The three lowest ¹D levels of Li⁺, with the repulsion screened at κ = 0.6

Two electrons move in continuous space around a fixed nucleus of charge 3. In atomic units,
H = p₁²/2 + p₂²/2 − 3/r₁ − 3/r₂ + exp(−0.6r₁₂)/r₁₂.
The ¹D sector has L = 2, even parity and symmetry in the positions of 1 and 2. Its continuum starts at E∞ = −4.5, the 1s energy of Li²⁺. Enclose its lowest levels E₁ ≤ E₂ ≤ E₃, relative to the binding energies Bₖ = E∞ − Eₖ, taking the bound on E₄ from a homotopy.

Bounds and the final ranges are rounded outwards (lower ends down, upper ends up), but Ritz values along the path to the nearest. Gaps, shortfalls and margins come from the printed numbers, unless stated otherwise.

The start. Dropping exp(−0.6r₁₂)/r₁₂ leaves the hydrogenic H(0), whose lowest ¹D levels are at least −5.0000 (1s3d), −4.7813 (1s4d), −4.6800 (1s5d), −4.6250 (1s6d), −4.5919 (1s7d), −4.5704 (1s8d), −4.5556 (1s9d), −4.5450 (1s10d), −4.5372 (1s11d) and −4.5313 (1s12d).

The homotopy. H(t) = H(0) + t × exp(−0.6r₁₂)/r₁₂ increases with t, so a lower bound on a level holds for all later t. Each step picks a t at which level j is still under the known bound ρ on level j + 1, and bounds level j by Temple's inequality, Eⱼ ≥ ⟨H⟩ − σ²/(ρ − ⟨H⟩), for a function of 170 terms with variance σ². It starts from H(0)'s level 6, and rounds each bound down:
t | known | ⟨H(t)⟩ | σ² | new
1 | E₆ ≥ −4.5704 | −4.58787 | 2.15e-6 | E₅ ≥ −4.588
1 | E₅ ≥ −4.588 | −4.61388 | 1.26e-4 | E₄ ≥ −4.6188
So the index falls from 6 to 4, and that level's Ritz value at t = 1 is −4.6187.

The lowest Ritz values along the path, in the homotopy's space of 170 terms:
t | E₁ | E₂ | E₃ | E₄ | E₅
0 | −5.0000 | −4.7813 | −4.6800 | −4.6250 | −4.5918
0.25 | −4.9832 | −4.7751 | −4.6770 | −4.6233 | −4.5908
0.5 | −4.9681 | −4.7694 | −4.6742 | −4.6217 | −4.5898
0.75 | −4.9545 | −4.7641 | −4.6715 | −4.6201 | −4.5888
1 | −4.9422 | −4.7592 | −4.6690 | −4.6187 | −4.5879

Temple and Lehmann. Take the bound on E₄ as ρ = −4.6188. No level lies between E₃ and ρ, so (H − E₃)(H + 4.6188) ≥ 0. Any ψ with ⟨H⟩ < −4.6188 and variance σ² then gives E₃ ≥ ⟨H⟩ − σ²/(−4.6188 − ⟨H⟩). Temple's bound uses the third Rayleigh–Ritz function, and Lehmann's the function that maximizes the right-hand side, among
ψ = [w₂²P(Ω) + w₁w₂P(Ω − 2) + w₁²P(Ω − 4)] exp(−3r₁ − 0.52r₂) + [w₂²P(Ω − 2) + w₁w₂P(Ω − 3)] exp(−3r₁ − 3r₂) + (1 ↔ 2),
where wⱼ = xⱼ + iyⱼ, and each P(n) is any polynomial of degree n in r₁, r₂, r₁₂ (absent for n < 0). The table gives the Ritz upper bound, that function's variance, the two lower bounds, and the gap from Lehmann to Ritz.
Ω | terms | Ritz | σ² | Temple | Lehmann | gap/B₃ | seconds
1 | 4 | −0.32 | 6.86 | – | – | – | 0.04
2 | 12 | −4.6674 | 8.59e-4 | −4.686 | −4.683 | 0.092 | 0.1
3 | 29 | −4.6688 | 9.24e-4 | −4.688 | −4.6722 | 0.020 | 0.2
4 | 59 | −4.66896 | 2.60e-4 | −4.6742 | −4.66934 | 0.0022 | 0.6
5 | 107 | −4.669001 | 3.47e-5 | −4.66970 | −4.669079 | 4.6e-4 | 1
6 | 177 | −4.6690053 | 3.10e-6 | −4.669068 | −4.669016 | 6.3e-5 | 3
Up to Ω = 1 the Ritz value exceeds −4.6188, so no lower bound is given. Interval arithmetic certifies −4.669016 ≤ E₃ ≤ −4.6690053, and the upper bound gives the scale B₃ ≈ 0.1690.

A certificate of 10 terms:
ψ = (1 − 0.27r₂ + 0.005r₁₂ − 0.00063r₁₂² + 0.0019r₂³ + 0.000023r₁₂³) w₂² exp(−3r₁ − 0.52r₂) + (−1.2r₂ − 0.25r₁ + 0.77r₁₂) w₂² exp(−3r₁ − 3r₂) + (−0.098) w₁w₂ exp(−3r₁ − 3r₂) + (1 ↔ 2)
has ⟨H⟩ ≈ −4.66345 and σ² ≈ 4.10e-4. Subtracting 4.10e-4/0.04465 gives E₃ ≥ −4.6727, which is 0.022 B₃ short of the upper bound. Refitting without each term in turn, with unrounded coefficients, multiplies the shortfall by 14, 17, 1.1, 1.0, 25, 1.0, 1.4, 1.1, 1.5, 1.0.

What mattered for E₃. With the space at Ω = 5 restricted in one way at a time, the unrounded bounds lie this far from the unrounded Ritz value at Ω = 6, in units of B₃:
restriction | terms | Ritz above | Lehmann below
full space | 107 | 2.6e-5 | 4.4e-4
without exp(−3r₁ − 3r₂) | 80 | 6.7e-4 | 9.4e-4
no r₁₂ in P | 48 | 3.1e-4 | 9.8e-4
even powers of r₁₂ in P | 68 | 8.2e-5 | 9.6e-4
P linear in r₁₂ | 78 | 3.6e-5 | 8.3e-4
P quadratic in r₁₂ | 95 | 2.6e-5 | 5.2e-4
only the factor w₂² | 76 | 8.2e-5 | 8.2e-4

Level 2. The lower bound on E₃, rounded down, now serves as ρ = −4.6691, with
ψ = [w₂²P(Ω) + w₁w₂P(Ω − 2) + w₁²P(Ω − 4)] exp(−3r₁ − 0.65r₂) + [w₂²P(Ω − 2) + w₁w₂P(Ω − 3)] exp(−3r₁ − 3r₂) + (1 ↔ 2).
Ω | terms | Ritz | σ² | Temple | Lehmann | gap/B₂ | seconds
1 | 4 | −4.757 | 0.00194 | −4.780 | −4.779 | 0.085 | 0.03
2 | 12 | −4.7586 | 0.00228 | −4.785 | −4.7660 | 0.029 | 0.09
3 | 29 | −4.75906 | 7.45e-4 | −4.7674 | −4.7606 | 0.0059 | 0.2
4 | 59 | −4.75914 | 1.03e-4 | −4.7603 | −4.75930 | 6.2e-4 | 0.4
5 | 107 | −4.759156 | 9.70e-6 | −4.75927 | −4.759200 | 1.7e-4 | 1
6 | 177 | −4.7591573 | 7.16e-7 | −4.7591653 | −4.7591611 | 1.5e-5 | 3
So −4.7591611 ≤ E₂ ≤ −4.7591573, and the upper bound gives the scale B₂ ≈ 0.2592.

A certificate of 9 terms:
ψ = (1 − 0.602r₂ + 0.00554r₁₂ + 0.212r₂² − 0.000402r₁₂² − 0.0238r₂³) w₂² exp(−3r₁ − 0.65r₂) + (−0.394 − 2.13r₂ + 0.321r₁₂) w₂² exp(−3r₁ − 3r₂) + (1 ↔ 2)
has ⟨H⟩ ≈ −4.71267 and σ² ≈ 0.00209. Subtracting 0.00209/0.04357 gives E₂ ≥ −4.7607, which is 0.0060 B₂ short of the upper bound. Refitted without each term in turn, the shortfall grows by factors of 1.4, 2.1, 1.0, 2.2, 1.0, 3.1, 1.1, 1.2, 1.0.

Where the slack in E₂ is. By quadrature, each range of the larger distance holds these shares of the Ritz function's probability and variance:
max(r₁, r₂) | probability at Ω = 5 | σ² at Ω = 2 | σ² at Ω = 5
below 0.2 | < 0.1% | 0.1% | 0.7%
0.2 to 1 | 0.1% | 44.0% | 50.5%
1 to 8 | 51.4% | 53.7% | 41.8%
8 to 20 | 48.5% | 2.2% | 6.1%
above 20 | < 0.1% | < 0.1% | 0.9%

Level 1. The lower bound on E₂, rounded down, now serves as ρ = −4.76, with
ψ = [w₂²P(Ω) + w₁w₂P(Ω − 2) + w₁²P(Ω − 4)] exp(−3r₁ − 1.5r₂) + [w₂²P(Ω − 2) + w₁w₂P(Ω − 3)] exp(−3r₁ − 3r₂) + (1 ↔ 2).
Ω | terms | Ritz | σ² | Temple | Lehmann | gap/B₁ | seconds
0 | 1 | −4.70 | 0.290 | – | – | – | 0.02
1 | 4 | −4.90 | 0.0509 | −5.27 | −5.10 | 0.45 | 0.03
2 | 12 | −4.937 | 0.0116 | −5.003 | −4.950 | 0.029 | 0.1
3 | 29 | −4.94184 | 0.00152 | −4.9502 | −4.94269 | 0.0019 | 0.3
4 | 59 | −4.942217 | 1.27e-4 | −4.94292 | −4.942272 | 1.2e-4 | 0.6
5 | 107 | −4.9422393 | 7.64e-6 | −4.942282 | −4.9422429 | 8.1e-6 | 2
6 | 177 | −4.94224032 | 4.17e-7 | −4.9422427 | −4.94224065 | 7.5e-7 | 3
Up to Ω = 0 the Ritz value exceeds −4.76, so no lower bound is given. At Ω = 2, by the unrounded values, Lehmann gives up about 0.0046 in ⟨H⟩ to cut σ² from 0.0116 to 0.00284. So −4.94224065 ≤ E₁ ≤ −4.94224032, and the upper bound gives the scale B₁ ≈ 0.4422.

A certificate of 8 terms:
ψ = (r₂ − 0.19r₂² − 0.2r₁r₂ + 0.2r₁r₁₂ + 0.1r₂³ + 0.047r₁r₂r₁₂ − 0.046r₁r₁₂²) w₂² exp(−3r₁ − 1.5r₂) + (0.43) w₂² exp(−3r₁ − 3r₂) + (1 ↔ 2)
has ⟨H⟩ ≈ −4.93955 and σ² ≈ 0.00129. Subtracting 0.00129/0.17955 gives E₁ ≥ −4.9468, which is 0.010 B₁ short of the upper bound. Refitted without each term in turn, the shortfall grows by factors of 15, 1.7, 3.1, 3.1, 6.0, 1.7, 1.8, 2.4.

Uncertified moments of three trial functions for E₁, where a cusp is the mean logarithmic slope of ψ at contact:
function | Ritz, Ω = 2 | Lehmann, Ω = 2 | Ritz, Ω = 6
⟨r₁⟩ = ⟨r₂⟩ | 2.133 | 2.007 | 2.268
⟨r₁₂⟩ | 3.802 | 3.554 | 4.071
⟨1/r₁₂⟩ | 0.2989 | 0.3200 | 0.2851
cusp in r₁ (Kato's value: −3) | −2.996 | −2.999 | −3.000

What the starting level buys:
start at t = 0 | steps in t | E₄ ≥ | margin over E₃'s upper bound, in B₃
E₄ ≥ −4.625 | none | −4.625 | 0.26
E₅ ≥ −4.5919 | 1 | −4.6189 | 0.30
E₆ ≥ −4.5704 | 1, 1 | −4.6188 | 0.30
E₇ ≥ −4.5556 | 1, 1, 1 | −4.6188 | 0.30
E₈ ≥ −4.545 | 1, 1, 1, 1 | −4.6188 | 0.30
E₉ ≥ −4.5372 | 1, 1, 1, 1, 1 | −4.6188 | 0.30
E₁₀ ≥ −4.5313 | 1, 1, 1, 1, 1, 1 | −4.6188 | 0.30

What follows. One unit of energy is about 27.211 eV, and the approximate values come from the lower ends. The last 2 columns show how far each lower bound falls short of the best upper one, divided by that level's scale.
k | Bₖ | ≈ Bₖ in eV | H(0) | Lehmann
1 | 0.44224032 to 0.44224065 | 12.0 | 0.13 | 7.5e-7
2 | 0.2591573 to 0.2591611 | 7.05 | 0.085 | 1.5e-5
3 | 0.1690053 to 0.1690160 | 4.60 | 0.065 | 6.3e-5
The fourth ¹D level is bound by at most 0.12.